A spin-6 Bose gas with collision energies 2, 9, 5, 2, 3, 0, 1: bounds for all particle numbers

N bosons of spin f = 6 share one spatial mode, so each has 13 states. With n_F the number of pairs of total spin F = 0, 2, 4, 6, 8, 10, 12,
H = 2 n₀ + 9 n₂ + 5 n₄ + 2 n₆ + 3 n₈ + n₁₂.
Bound the ground-state energy E_N for every N, and the energy per pair e = lim 2E_N/N².

Bounds are rounded outwards (lower ones down, upper ones up).

The energy per pair is linear in the fractions x_F of pairs with each F, and any condensate bounds it from above. In one Zeeman state the x_F are squared Clebsch–Gordan coefficients, and the energies are about 1 for |6⟩, 0.5217 for |5⟩, 1.425 for |4⟩, 1.421 for |3⟩, 2.062 for |2⟩, 2.851 for |1⟩ and 2.481 for |0⟩. The lowest has x = (0, 0, 0, 0, 0, 11/23, 12/23) and the energy 12/23. Among all superpositions of two Zeeman states, the following have the two lowest interior minima. The state √p |6⟩ + √(1 − p) |3⟩ has at most p² + 1.4211 (1 − p)² + (10/23) p(1 − p), which is at most 0.692 at p = 0.606. The state √p |6⟩ + √(1 − p) |4⟩ has p² + (4359/3059) (1 − p)² + (22/23) p(1 − p), which is at most 0.815 at p = 0.645. A search over all 13 amplitudes finds nothing below the best of these, so e ≤ 0.522, with x ≈ (0, 0, 0, 0, 0, 0.478, 0.522).

For k = 1, …, 12, the rank-k multipole's square, N + 2 Σ R_k(F) n_F with the 6j symbol R_k(F) = 13{6 6 F; 6 6 k}, isn't negative. So G_k = Σ R_k(F) x_F ≥ −1/(N − 1), which tends to 0. Minimizing over the x_F under such conditions bounds e from below. Start from e ≥ 0 at x₁₀ = 1, and each time impose the violated one that gains most.
1. G₃ = (−308 x₀ − 184 x₂ + 19 x₄ + 140 x₆ + 58 x₈ − 132 x₁₀ + 121 x₁₂)/308 is −3/7 there. Imposing G₃ ≥ 0 gives e ≥ 0.521, at x₁₀ = 11/23 and x₁₂ = 12/23. In its place, G₂ (which was −0.36) would give 0.362 and G₄ (which was −0.034) would give 0.065.
All 12 now hold. As Σ x_F = 1,
2 x₀ + 9 x₂ + 5 x₄ + 2 x₆ + 3 x₈ + x₁₂ = 12/23 + (28/23) G₃ + (62/23) x₀ + (2329/253) x₂ + (1114/253) x₄ + (234/253) x₆ + (569/253) x₈,
so for every N, (12/23) N(N − 1) − (28/23) N ≤ 2E_N ≤ (12/23) N(N − 1).

The two sides meet: e = 12/23, against a mean of 194/91 over all pair states. So the condensate |5⟩ is a global minimum, and any other also has G₃ = x₀ = x₂ = x₄ = x₆ = x₈ = 0. Unrounded, the best condensate has, for k ≤ 8, G₁ ≈ 0.60, G₂ ≈ 0.16, G₃ = 0, G₄ ≈ 0.092, G₅ ≈ 0.21, G₆ ≈ 0.21, G₇ ≈ 0.14, G₈ ≈ 0.061.

At finite N, the bounds on E_N are:
N | ≥ (same certificate) | ≥ (linear program at this N) | ≤ (diagonalization) | ≤ (condensate)
4 | 0.6 | 0.6 | 2.1 | 3.2
5 | 2.1 | 2.1 | 4.0 | 5.3
6 | 4.1 | 4.1 | 6.3 | 7.9
8 | 9.7 | 9.7 | 12.6 | 14.7
9 | 13.3 | 13.3 | 16.5 | 18.8